H, 0.4 bohr off the centre of a cavity of radius 2: from a local energy fitted at a few configurations to a proof

An electron moves at distance a from a nucleus A of charge 1, fixed on the z axis at z = −0.2. Its distance from the point B on that axis at z = 0.2 is b, and a hard wall confines it to b ≤ 2. E is the ground-state energy. In atomic units
  H = −∇²/2 + V, with V = −1/a.
A large variational calculation gives E ≈ −0.08968 (computed). The task is to prove a lower bound without a basis set.

The configurations are |a − b| ≤ 0.4 ≤ a + b with b ≤ 2. Let c = (a² + b² − 0.16)/(2ab), the cosine of the angle between the directions to A and B. The lowest state is unique and has no nodes, so it is a function of a and b. With Δ = ∇²,
  |∇a|² = 1, |∇b|² = 1, ∇a·∇b = c, Δa = 2/a, Δb = 2/b.

The local energy of φ = exp(−S) is
  W = Hφ/φ = V + ΔS/2 − |∇S|²/2.
For any state ψ of this form, integration by parts gives ⟨ψ|H − W|ψ⟩ = ∫|∇ψ − ψ∇φ/φ|²/2 ≥ 0, so E ≥ inf W (Barta's inequality). Here S must be finite inside the region. It may have cusps, but no kink across a surface, which would add a delta function to W. It is easy to choose the coefficients that maximize the lowest W on a sample of configurations, but that proves nothing, since the optimum tends to push W down wherever it is not sampled. So minimize W numerically to find a counterexample, a simple configuration where W is lower, add it to the sample, and optimize again. The coefficients are rounded one at a time, optimizing the rest again. Rounding can lower W a little. The final bound is a round number just below inf W, and its gap to E comes from the printed numbers. Where W can diverge, the constraint is that its leading coefficient is not negative. Limits are for ε → 0⁺.

Take S = αa + β ln(4 − b²) + γb²/(3 + a) + δ(a² − b²)², for which
  W = (α − 1)/a + 4δa² + 4δb² − 8δabc + 3γ/(3 + a) − γb²/(a(3 + a)²) − 2γbc/(3 + a)² + γb²/(3 + a)³ − 3β/(4 − b²) − 2βb²/(4 − b²)² − (α + 4δa(a² − b²) − γb²/(3 + a)²)²/2 − (−4δb(a² − b²) + 2γb/(3 + a) − 2βb/(4 − b²))²/2 − c(α + 4δa(a² − b²) − γb²/(3 + a)²)(−4δb(a² − b²) + 2γb/(3 + a) − 2βb/(4 − b²)).
The last two terms of S were picked by scanning about 40 simple ones, with constants sized from the variational wave function. That scan already optimized S over all configurations, and proved E ≥ −0.1061 with
  S = 0.996a − ln(4 − b²) − 0.37b²/(3 + a) − 0.02(a² − b²)².
Here the coefficients are found again from a sample, and the known optimum's gap to E sets how finely to round, and when to stop.

Begin with a sample of typical configurations, drawn at random from the variational wave function and moved to the nearest points of a coarse grid:
  a = 0.65, b = 0.75 (on the side of A): W ≈ −1.5385 + 1.5385α − 0.96793β + 0.67326γ + 0.64δ − (0.70711α − 0.26109β + 0.21603γ − 0.006092δ)² − (0.16444β − 0.15487γ − 0.15827δ)²
  a = 0.85, b = 1 (on the side of A): W ≈ −1.1765 + 1.1765α − 1.2222β + 0.59336γ + 0.64δ − (0.70711α − 0.43328β + 0.28991γ + 0.05425δ)² − (0.18573β − 0.14472γ − 0.30923δ)²
  a = 1.1, b = 1 (on the side of B): W ≈ −0.90909 + 0.90909α − 1.2222β + 0.58127γ + 0.64δ − (0.70711α − 0.43926β + 0.27935γ + 0.099895δ)² − (0.17108β − 0.12518γ + 0.21557δ)²
  a = 0.75, b = 0.65 (on the side of B): W ≈ −1.3333 + 1.3333α − 0.9046β + 0.68973γ + 0.64δ − (0.70711α − 0.21742β + 0.18617γ + 0.079196δ)² − (0.13694β − 0.13064γ + 0.13717δ)²
  a = 0.45, b = 0.15 (on the side of B): W ≈ −2.2222 + 2.2222α − 0.75709β + 0.85378γ + 0.64δ − (0.70711α − 0.025679β + 0.028268γ + 0.19233δ)² − (0.046744β − 0.053891γ + 0.066933δ)²
  a = 0.9, b = 1 (on the side of A): W ≈ −1.1111 + 1.1111α − 1.2222β + 0.5925γ + 0.64δ − (0.70711α − 0.43212β + 0.28591γ + 0.0089567δ)² − (0.1884β − 0.14492γ − 0.21477δ)²
  a = 1.6, b = 1.5 (on the side of B): W ≈ −0.625 + 0.625α − 3.1837β + 0.47149γ + 0.64δ − (0.70711α − 1.1743β + 0.37156γ + 0.12878δ)² − (0.30067β − 0.11438γ + 0.32623δ)²
The last two were added one at a time, because the fits to smaller samples overshot the computed E by too much.

Round 1. The best coefficients for the sample are about δ = 2.8, γ = −0.32, β = −1.69 and α = 0.257, and the lowest W in it is then 0.5619. That is above the computed E, so W must be lower somewhere else.
A counterexample is a = ε, b = 0.4 + ε (at A), where
  εW → α − 4γ/225 − 1.
With these coefficients that is −0.74, so W → −∞. Add it to the sample.

Round 2. The best coefficients for the sample are about δ = 2.25, γ = −0.42, β = −0.797 and α = 0.9926, and the lowest W in it is then 0.3423. That is above the computed E, so W must be lower somewhere else.
A counterexample is a = 2.37, b = 1.97 (on the axis, on the side of B), where
  W ≈ −0.42194 + 0.42194α − 572.38β + 0.39031γ + 0.64δ − (0.70711α − 23.392β + 0.42365γ + 1.9641δ)².
With these coefficients that is −98.9. Add it to the sample.

Round 3. The best coefficients for the sample are about δ = 2, γ = −0.213, β = −0.597 and α = 0.9964, and the lowest W in it is then 0.3215. That is above the computed E, so W must be lower somewhere else.
A counterexample is a = 2.3, b = 1.9 (on the axis, on the side of B), where
  W ≈ −0.4348 + 0.4348α − 55.16β + 0.3991γ + 0.64δ − (0.7071α − 6.89β + 0.4161γ + 1.901δ)².
With these coefficients that is −38.6. Add it to the sample.

Round 4. The best coefficients for the sample are about δ = 0.59, γ = −0.084, β = −0.526 and α = 0.999, and the lowest W in it is then 0.0104. That is above the computed E, so W must be lower somewhere else.
A counterexample is a = 2.2, b = 1.8 (on the axis, on the side of B), where
  W ≈ −0.45455 + 0.45455α − 15.166β + 0.41237γ + 0.64δ − (0.70711α − 3.3495β + 0.40481γ + 1.8102δ)².
With these coefficients that is −3.95. Add it to the sample.

Round 5. The best coefficients for the sample are about δ = 0.052, γ = −0.32, β = −0.908 and α = 0.9944, and the lowest W in it is then −0.0948.
A counterexample is a = 2, b = 1.6 (on the axis, on the side of B), where
  W ≈ −0.5 + 0.5α − 4.5525β + 0.44128γ + 0.64δ − (0.70711α − 1.5713β + 0.38014γ + 1.6292δ)².
With these coefficients that is −0.358. Add it to the sample.

Round 6. The best coefficients for the sample are about δ = −0.0104, γ = −0.372, β = −1 and α = 0.9935, and the lowest W in it is then −0.0976.
A counterexample is a = 0.05, b = 0.45 (on the axis, on the side of A), where
  W ≈ −20 + 20α − 0.81808β + 0.45863γ + 0.64δ − (0.70711α − 0.16758β + 0.19326γ + 0.22627δ)².
With these coefficients that is −0.1226. Add it to the sample.

Round 7. The best coefficients for the sample are about δ = −0.0104, γ = −0.375, β = −1 and α = 0.995, and the lowest W in it is then −0.0985.
A counterexample is a = 1.4, b = 1 (on the axis, on the side of B), where
  W ≈ −0.71429 + 0.71429α − 1.2222β + 0.55336γ + 0.64δ − (0.70711α − 0.4714β + 0.28489γ + 1.0861δ)².
With these coefficients that is −0.1124. Add it to the sample.

Round 8. The best coefficients for the sample are about δ = −0.017, γ = −0.37, β = −1.001 and α = 0.9947, and the lowest W in it is then −0.1013.
A counterexample is a = 1.6, b = 2 − ε (at the wall, on the axis, on the side of A), where
  ε²W → −β²/2 − β/2.
With these coefficients that is −0.00050, so W → −∞. Add it to the sample.

Round 9. The best coefficients for the sample are about δ = −0.017, γ = −0.37, β = −1 and α = 0.995, and the lowest W in it is then −0.1018.
A counterexample is a = 0.2, b = 0.6 (on the axis, on the side of A), where
  W ≈ −5 + 5α − 0.8785β + 0.6555γ + 0.64δ − (0.7071α − 0.2331β + 0.2403γ + 0.362δ)².
With these coefficients that is −0.1082. Add it to the sample.

Round 10. The best coefficients for the sample are about δ = −0.0172, γ = −0.37, β = −1 and α = 0.997, and the lowest W in it is then −0.1030.
A counterexample is a = 1.2, b = 0.9 (on the side of B), where
  W ≈ −0.83333 + 0.83333α − 1.0996β + 0.58822γ + 0.64δ − (0.70711α − 0.38606β + 0.26076γ + 0.58655δ)² − (0.10075β − 0.076524γ + 0.40497δ)².
With these coefficients that is −0.1070. Add it to the sample.

Round 11. The best coefficients for the sample are about δ = −0.021, γ = −0.363, β = −1 and α = 0.9956, and the lowest W in it is then −0.1045.
A counterexample is a = 1.4, b = 1.2 (on the side of B), where
  W ≈ −0.714286 + 0.714286α − 1.61133β + 0.526055γ + 0.64δ − (0.707107α − 0.639237β + 0.319325γ + 0.35719δ)² − (0.175582β − 0.102157γ + 0.467469δ)².
With these coefficients that is −0.1062. Add it to the sample.

Round 12. The best coefficients for the sample are about δ = −0.0215, γ = −0.37, β = −1 and α = 0.996, and the lowest W in it is then −0.1045.
No configuration is much lower now. With S = 0.996a − ln(4 − b²) − 0.37b²/(3 + a) − 0.0215(a² − b²)², the inequality W ≥ −0.1066, with its denominators cleared, was verified rigorously for all configurations by Bernstein subdivision. That proves E ≥ −0.1066, which leaves a gap of 0.017 to the computed E. This bound is worse than the −0.1061 that the scan had already proved. Without rounding, the lowest W in the sample could reach −0.1045 (computed). So no coefficients can give more than about that, and the rest of the gap needs more terms.